An electron in a plane with charges 4 and −3 at a separation of 0.2: finding a lower bound with a short, complete proof

An electron moves in the xz plane around two fixed point charges on the z axis: A, of charge 4, at z = −0.1, and B, of charge −3, at z = 0.1. Its distances are a from A and b from B. E is the ground-state energy. In atomic units, without the constant Coulomb energy between A and B,
  H = −∇²/2 + V, with V = 3/b − 4/a.
A large variational calculation gives E ≈ −16.9386 (computed), and the continuum starts at 0. The task is to prove a lower bound without a basis set.

The configurations are |a − b| ≤ 0.2 ≤ a + b. Let c = (a² + b² − 0.04)/(2ab), the cosine of the angle between the directions to A and B. The lowest state is unique and has no nodes, so it is a function of a and b. With Δ = ∇²,
  |∇a|² = 1, |∇b|² = 1, ∇a·∇b = c, Δa = 1/a, Δb = 1/b.

The local energy of φ = exp(−S) is
  W = Hφ/φ = V + ΔS/2 − |∇S|²/2.
For any state ψ of this form, integration by parts gives ⟨ψ|H − W|ψ⟩ = ∫|∇ψ − ψ∇φ/φ|²/2 ≥ 0, so E ≥ inf W (Barta's inequality). Here S must be finite inside the region. It may have cusps, but no kink across a line, which would add a delta function to W. To be checked by hand, the proof must be short, so allow at most 25 terms in the numerator of W minus a constant, as one fraction in a and b. Limits are for ε → 0⁺. Proved bounds are rounded outwards.

A beam search adds simple terms to S one at a time, within that limit, with constants sized from the variational calculation. At each step it keeps up to three forms of S, judged by their gap to the computed E and the length of the numerator, and in all it tries about 70. The steps below retrace the start of the winning form, and show in hindsight that all but the last fall short of the final bound. Each new term is compared with others that are picked afterwards, from those that do clearly worse, or from the best few of those that are too long for the search.

Start with S = αa + βb, for which
  W = (α − 8)/(2a) + (β + 6)/(2b) − α²/2 − β²/2 − αβc.
A search over simple configurations finds a few that bound inf W from above.
  At a = ε, b = 0.2 + ε (at A), εW tends to C₁ = α/2 − 4, which must not be negative.
  At a = 1/ε, b = 1/ε + 0.2 (far away, on the axis, on the side of A), W tends to W₁ = −α²/2 − αβ − β²/2.
  At a = 0.05, b = 0.15 (between A and B, on the side of A), W is W₂ = −α²/2 + αβ − β²/2 + 10α + 10β/3 − 60.
So inf W ≤ 2W₁/3 + W₂/3 + 7C₁ = −α²/2 − αβ/3 − β²/2 + 41α/6 + 10β/9 − 48 = −13759/576 − (6α + 2β − 41)²/72 − (16β + 21)²/576. Whatever the coefficients, that is at most −23.8.

Some candidates for a term γf, with all the coefficients optimized (computed):
  f | terms in the numerator | best γ | inf W
  ln(0.4 − a + b) | 15 | −0.97 | −23.0
  ln(0.05 + a² + b²) | 28 | 0.21 | −20.9
  a² | 10 | no gain (meaning under about 1% of what is left to gain)
  ab/(1 + a + b) | 28 | −4.7 | −18.4
  ln(0.3 + a) | 12 | 0.48 | −20.7
  ln(0.03 + a²) | 18 | 0.14 | −22.9
  ab | 12 | no gain
Another candidate within the limit, a/(0.3 + b), does better at this step. But the winning form has f = ln(0.3 + a), for which Δf = 1/(a(0.3 + a)) − 1/(0.3 + a)², so that S = αa + βb + γ ln(0.3 + a).
The winning form has one more term, ln(0.4 − a + b), which raises inf W to about −18.0 (computed). But no short proof is found beyond this step, so stop here.
This step's optimum has α ≈ 6.64, β ≈ −0.448 and γ ≈ 0.484. To leave room to round the coefficients, aim for E ≥ −21. No short proof of that is found, so settle for E ≥ −22. The best bound proved along the way is E ≥ −21, with S = 20a/3 − b/2 + ln(0.3 + a)/2, but its proof is not short enough to check by hand.

Round the coefficients to fractions one at a time, optimizing the rest again. Repeat with larger denominators, and keep the shortest proof found. With S = 20a/3 − b/2 + ln(0.3 + a)/2,
  ∂S/∂a = 20/3 + 1/(2(0.3 + a)) = 25(3 + 8a)/(3(3 + 10a))
  ∂S/∂b = −1/2
  ΔS = 20/(3a) − 1/(2b) + 1/(2a(0.3 + a)) − 1/(2(0.3 + a)²)
Multiply W + 22 by D = 72ab(3 + 10a)², which is positive, one part at a time:
  D(V + 22) = 1944a − 2592b + 12960a² − 3024ab + 21600a³ + 66240a²b + 158400a³b
  DΔS/2 = −162a + 2700b − 1080a² + 14400ab − 1800a³ + 24000a²b
  D|∇S|²/2 = 2500ab(3 + 8a)² − 6(3 + 10a)(3 + 8a)(−1 + 25a² + 25b²) + 9ab(3 + 10a)²
    = 54 + 324a − 870a² + 22581ab − 1350b² − 8100a³ + 120540a²b − 8100ab² − 12000a⁴ + 160900a³b − 12000a²b²
  N = D(W + 22) = −54 + 1458a + 108b + 12750a² − 11205ab + 1350b² + 27900a³ − 30300a²b + 8100ab² + 12000a⁴ − 2500a³b + 12000a²b²
W is lowest near a = 0.03, b = 0.17, so try simple squares, including some that are small there, along with factors that can't be negative in any configuration, and choose among them by linear programming:
  N = 60(1 + 8a − 8b)² + 72(−0.2 + a + b) + 2490(0.2 + a − b)(−0.2 + a + b) + 75a(0.2 + a − b)²(93 + 160a) + 105a(0.2 + a − b)(7 + 110a) + 105a² + 4575a³ + 1125ab² + 21500a³b
In the final forms, every term is a product of squares and of factors that are nonnegative in the allowed ranges, so W ≥ −22 everywhere, and E ≥ −22.